He₂³⁺ at a bond length of 4, lowest σu state: a moment bootstrap for the energy, and which identities to add

An electron moves around two fixed nuclei on the z axis: A, of charge 2, at z = −2, and B, of charge 2, at z = 2. Its distances are a from A and b from B. E is the lowest level with angular momentum 0 about the z axis that is odd in z. In atomic units, without the constant Coulomb energy between A and B,
  H = −∇²/2 + V, with V = −2/a − 2/b.
A large variational calculation gives E ≈ −2.49442 (computed), and the continuum for this symmetry starts at 0. The task is to prove a lower bound without a basis set.

Use the prolate spheroidal coordinates λ = (a + b)/4 and μ = (a − b)/4, and let p = λ² − μ², so that λ ≥ 1, −1 ≤ μ ≤ 1 and V = −2λ/p. The lowest state is unique and has no nodes beyond those that its symmetry forces, so it is χ times a function of λ and μ that is even in μ, where χ = z. As ∇²χ = 0, ∇²(χf) = χΔf, where Δf = ∇²f + 2∇χ·∇f/χ. Then
  |∇λ|² = (λ² − 1)/(4p), |∇μ|² = (1 − μ²)/(4p), ∇λ·∇μ = 0, Δλ = λ/p − 1/(2λp), Δμ = 1/(2μp) − μ/p.

Let ψ be the lowest state, ⟨X⟩ the mean of X with weight |ψ|², and g = ∇ ln(ψ/χ). For any function f, ⟨f(H − E)⟩ = 0, which after integrating by parts reads
  ⟨f|g|²/2 + f(V − E) − Δf/4⟩ = 0.
For any vector field Y, integrating by parts gives
  ⟨Y·g + div Y/2⟩ = 0,
where div includes the weight |χ|², so that div(h∇v) = ∇h·∇v + hΔv. Here Y and ∇f must stay bounded near the charges, have no jumps, and grow at most like a power, so that no boundary term is left. The bootstrap keeps a few of these identities, forgets that they come from a wave function, and allows any probability distribution of the configuration and of g that satisfies them. The bound is the lowest energy of any allowed distribution. An identity that this distribution already satisfies can't improve it alone. One that it violates may not either, if other distributions tie with it. To prove a bound, add the identities with multipliers, so that f and Y become sums. Completing the square in g gives
  ⟨f(V − E) − Δf/4 + div Y/2 − |Y|²/(2f)⟩ ≤ 0, provided that f ≥ 0.
So if the function in these brackets is nowhere negative with E₀ in place of E, then (E − E₀)⟨f⟩ ≥ 0, and E ≥ E₀. “Proved” means that this was verified rigorously for all configurations by Bernstein subdivision. Proved bounds are rounded down, and the gaps and their percentages come from the bounds and E as printed. Limits are for ε → 0⁺, and a vanishing probability can still add to a mean that is large there. The distributions are rounded, so they meet even the kept identities only to within about 3% of their terms.

Each round scans a list of 26 simple identities for single additions, taking each f with its matching Y. It also looks for groups, by adding all the identities up to some degree and, if they gain, dropping the least useful in turn. It sets aside additions that gain too little, are numerically doubtful, or would bring more than 6 new identities or 17 in all. Of the rest it keeps the one with the largest estimate of ln(old gap/new gap)/(n + 1), even if another has a better bound. Here n is the number of identities added, and the gap is to the computed E. Any other additions shown are picked afterwards, and only if their bounds are worse and don't nearly tie. The tests on the distributions also come afterwards, and play no part in the choice.

Start with (1) and (2):
  (1) f = 1: ⟨|g|²⟩/2 − 2⟨λ/p⟩ − E = 0.
  (2) Y = ∇λ: ⟨∇λ·g⟩ + ⟨λ/p⟩/2 − ⟨1/(λp)⟩/4 = 0.
With f = 1 and Y = 8∇λ, E ≥ −8 is proved, which leaves a gap of 5.5 to the computed E.
The allowed distribution with the lowest energy is about this one (computed), which no wave function has:
  probability 1 at λ = 1/ε + 1, μ = 0 (far away, in the midplane), with g = −8∇λ
  probability 16ε at λ = 1 + ε, μ = 1 (at B), with g = −8∇λ

Round 1. Some of the candidate identities, tested on this distribution with E = −8:
  (3) Y = μ∇μ: ⟨μ∇μ·g⟩ + 3⟨1/p⟩/8 − 5⟨μ²/p⟩/8 = 0.
    Here the left side is 0 + 3.00 − 5.00 ≈ −2.00.
  (4) f = λ: ⟨λ|g|²⟩/2 + ⟨1/(λp)⟩/8 − ⟨λ/p⟩/4 − 2⟨λ²/p⟩ − E⟨λ⟩ = 0.
    Here the left side tends to +∞.
  (5) Y = λ∇λ: ⟨λ∇λ·g⟩ + 5⟨λ²/p⟩/8 − 3⟨1/p⟩/8 = 0.
    Here the left side tends to −∞.
  (6) Y = λμ∇μ: ⟨λμ∇μ·g⟩ + 3⟨λ/p⟩/8 − 5⟨λμ²/p⟩/8 = 0.
    Here the left side is 0 + 3.00 − 5.00 ≈ −2.00.
  (7) Y = μ²∇λ: ⟨μ²∇λ·g⟩ + ⟨λμ²/p⟩/2 − ⟨μ²/(λp)⟩/4 = 0.
    Here the left side is 0 + 4.00 − 2.00 ≈ 2.00.
Adding identities to those kept so far would give (computed):
  (3) and (4): E ≥ −2.6
  (4) and (5): E ≥ −6.3
  (6): E ≥ −3.1
  (7): no gain (meaning under about 1% of what is left to gain)
Keep (3) and (4). Leaving one of them out would give, for example (computed):
  (4) alone: E ≥ −6.3
  (3) alone: E ≥ −3.0
With f = 1 + 0.15λ and Y = 6∇λ − 3.6μ∇μ, E ≥ −2.597 is proved, which leaves a gap of 0.10.
The allowed distribution with the lowest energy is about this one (computed), which no wave function has:
  probability 0.74 at λ = 1.254, μ = 0.91 (0.69 from B), with g = −5.05∇λ + 2.76∇μ
  probability 0.26 at λ = 1, μ = 0.88 (between A and B, 0.24 from B), with g = −5.22∇λ + 2.75∇μ

Round 2. Some of the candidate identities, tested on this distribution with E = −2.597:
  (7) as above.
    Here the left side is −0.595 + 0.962 − 0.387 ≈ −0.020.
  (8) f = μ²: ⟨μ²|g|²⟩/2 − 3⟨1/p⟩/8 + 5⟨μ²/p⟩/8 − 2⟨λμ²/p⟩ − E⟨μ²⟩ = 0.
    Here the left side is 1.83 − 0.80 + 1.07 − 3.85 + 2.11 ≈ 0.36.
  (9) f = λ²: ⟨λ²|g|²⟩/2 + 3⟨1/p⟩/8 − 5⟨λ²/p⟩/8 − 2⟨λ³/p⟩ − E⟨λ²⟩ = 0.
    Here the left side is 3.35 + 0.80 − 1.70 − 6.23 + 3.70 ≈ −0.08.
  (10) Y = λ²∇λ: ⟨λ²∇λ·g⟩ + 3⟨λ³/p⟩/4 − ⟨λ/p⟩/2 = 0.
    Here the left side is −1.13 + 2.33 − 1.20 ≈ 0.00.
  (5) as above.
    Here the left side is −0.90 + 1.70 − 0.80 ≈ 0.00.
Adding identities to those kept so far would give (computed):
  (7) and (8): E ≥ −2.514
  (9) and (10): no gain
  (5): no gain
Keep (7) and (8). Leaving one of them out would give, for example (computed):
  (7) alone: E ≥ −2.593
  (8) alone: E ≥ −2.569
With f = 1 + 0.22λ + 0.54μ² and Y = (6.54 + 2.4μ²)∇λ − 4.714μ∇μ, E ≥ −2.515 is proved, which leaves a gap of 0.021.
The allowed distribution with the lowest energy is about this one (computed), which no wave function has:
  probability 0.54 at λ = 1.236, μ = 0.78 (0.91 from B), with g = −5∇λ + 2.3∇μ
  probability 0.23 at λ = 1, μ = 0.8 (between A and B, 0.40 from B), with g = −5.16∇λ + 2.41∇μ
  probability 0.23 at λ = 1.274, μ = 1 (on the axis, 0.55 from B), with g = −4.91∇λ + 2.59∇μ
  probability 0.82ε at λ = 1 + ε, μ = 1 (at B), with g = −5.08∇λ + 2.68∇μ

Round 3. Some of the candidate identities, tested on this distribution with E = −2.515:
  (11) Y = μ⁴∇λ: ⟨μ⁴∇λ·g⟩ + ⟨λμ⁴/p⟩/2 − ⟨μ⁴/(λp)⟩/4 = 0.
    Here the left side is −0.426 + 0.705 − 0.284 ≈ −0.005.
  (5) as above.
    Here the left side is −0.84 + 1.59 − 0.75 ≈ 0.00.
  (12) f = μ⁴: ⟨μ⁴|g|²⟩/2 − 5⟨μ²/p⟩/4 + 7⟨μ⁴/p⟩/4 − 2⟨λμ⁴/p⟩ − E⟨μ⁴⟩ = 0.
    Here the left side is 1.18 − 1.93 + 2.20 − 2.82 + 1.32 ≈ −0.05.
  (6) as above.
    Here the left side is 0.24 + 0.84 − 1.08 ≈ 0.00.
Adding identities to those kept so far would give (computed):
  (5): no gain
  (11) and (12): E ≥ −2.5075
  (6): no gain
Keep (11) and (12). Leaving one of them out would give, for example (computed):
  (11) alone: no gain
  (12) alone: E ≥ −2.5135
With f = 1 + 0.22λ + 0.75μ² − 0.18μ⁴ and Y = (6.475 + 3.6μ² − μ⁴)∇λ − 4.97μ∇μ, E ≥ −2.5079 is proved, which leaves a gap of 0.013.
The allowed distribution with the lowest energy is about this one (computed), which no wave function has:
  probability 0.536 at λ = 1.262, μ = 0.93 (0.66 from B), with g = −4.93∇λ + 2.58∇μ
  probability 0.25 at λ = 1.215, μ = 0.63 (1.2 from B), with g = −5.04∇λ + 2.04∇μ
  probability 0.12 at λ = 1, μ = 0.66 (between A and B, 0.68 from B), with g = −5.19∇λ + 2.17∇μ
  probability 0.094 at λ = 1, μ = 0.94 (between A and B, 0.12 from B), with g = −5.09∇λ + 2.68∇μ

Round 4. Some of the candidate identities, tested on this distribution with E = −2.5079:
  (9) as above.
    Here the left side is 3.02 + 0.75 − 1.58 − 5.83 + 3.60 ≈ −0.04.
  (10) as above.
    Here the left side is −1.06 + 2.19 − 1.12 ≈ 0.01.
  (13) f = λ³: ⟨λ³|g|²⟩/2 + 3⟨λ/p⟩/4 − 9⟨λ³/p⟩/8 − 2⟨λ⁴/p⟩ − E⟨λ³⟩ = 0.
    Here the left side is 3.75 + 1.67 − 3.28 − 6.79 + 4.36 ≈ −0.29.
  (14) Y = λ³∇λ: ⟨λ³∇λ·g⟩ + 7⟨λ⁴/p⟩/8 − 5⟨λ²/p⟩/8 = 0.
    Here the left side is −1.33 + 2.97 − 1.58 ≈ 0.06.
  (5) as above.
    Here the left side is −0.85 + 1.58 − 0.75 ≈ −0.02.
  (15) Y = μ³∇μ: ⟨μ³∇μ·g⟩ + 5⟨μ²/p⟩/8 − 7⟨μ⁴/p⟩/8 = 0.
    Here the left side is 0.14 + 0.96 − 1.10 ≈ 0.00.
  (6) as above.
    Here the left side is 0.23 + 0.84 − 1.08 ≈ −0.01.
Adding identities to those kept so far would give (computed):
  (9) and (10): no gain
  (13) and (14): no gain
  (6): no gain
  (5), (9), (13), (14) and (15): E ≥ −2.4966
Keep (5), (9), (13), (14) and (15). Leaving one of them out would give, for example (computed):
  (5), (9), (13) and (15) alone: E ≥ −2.4977
  (5), (9), (13) and (14) alone: E ≥ −2.4992
With f = 1 + 0.7234λ − 0.6λ² + 0.4307μ² + 0.16λ³ − 0.28μ⁴ and Y = (8.1485 − 1.9λ + 2.18μ² + 0.23λ³ − 1.4μ⁴)∇λ + (μ³ − 5.352μ)∇μ, E ≥ −2.4968 is proved, which leaves a gap of 0.0024.
The allowed distribution with the lowest energy is left out, because once rounded it would make an addition that gains look useless.

Round 5. Some of the candidate identities:
  (16) f = μ⁶: ⟨μ⁶|g|²⟩/2 − 21⟨μ⁴/p⟩/8 + 27⟨μ⁶/p⟩/8 − 2⟨λμ⁶/p⟩ − E⟨μ⁶⟩ = 0.
  (17) Y = μ⁶∇λ: ⟨μ⁶∇λ·g⟩ + ⟨λμ⁶/p⟩/2 − ⟨μ⁶/(λp)⟩/4 = 0.
  (18) Y = λ²μ∇μ: ⟨λ²μ∇μ·g⟩ + 3⟨λ²/p⟩/8 − 5⟨λ²μ²/p⟩/8 = 0.
Adding identities to those kept so far would give (computed):
  (16) and (17): E ≥ −2.49545
  (10): E ≥ −2.49658
  (18): no gain
  (6): E ≥ −2.49663
Keep (16) and (17). Leaving one of them out would give, for example (computed):
  (16) alone: E ≥ −2.49622
  (17) alone: no gain
With f = 1 + 0.7731λ − 0.635λ² + 0.4537μ² + 0.17λ³ − 0.453μ⁴ + 0.13μ⁶ and Y = (8.27206 − 1.9λ + 2.299μ² + 0.24λ³ − 2.28μ⁴ + 0.65μ⁶)∇λ + (1.3μ³ − 5.6003μ)∇μ, E ≥ −2.49549 is proved, which leaves a gap of 0.0011.

Round 6. Some of the candidate identities:
  (19) Y = μ⁵∇μ: ⟨μ⁵∇μ·g⟩ + 7⟨μ⁴/p⟩/8 − 9⟨μ⁶/p⟩/8 = 0.
  (20) Y = λμ²∇λ: ⟨λμ²∇λ·g⟩ + 5⟨λ²μ²/p⟩/8 − 3⟨μ²/p⟩/8 = 0.
Adding identities to those kept so far would give (computed):
  (10): E ≥ −2.49540
  (19): E ≥ −2.49541
  (10) and (19): E ≥ −2.49525
  (20): no gain
Keep (10) and (19). With f = 1 + 0.2412λ − 0.188λ² + 0.24244μ² + 0.05λ³ − 0.3285μ⁴ + 0.15μ⁶ and Y = (7.4125 − 3λ + 1.4λ² + 1.221μ² − 0.22λ³ − 1.67μ⁴ + 0.76μ⁶)∇λ + (−4.856μ + 1.75μ³ − 0.3μ⁵)∇μ, E ≥ −2.49529 is proved, which leaves a gap of 0.00087.

With 17 identities, the gap is 0.016% of the first one, and 0.035% of the binding energy.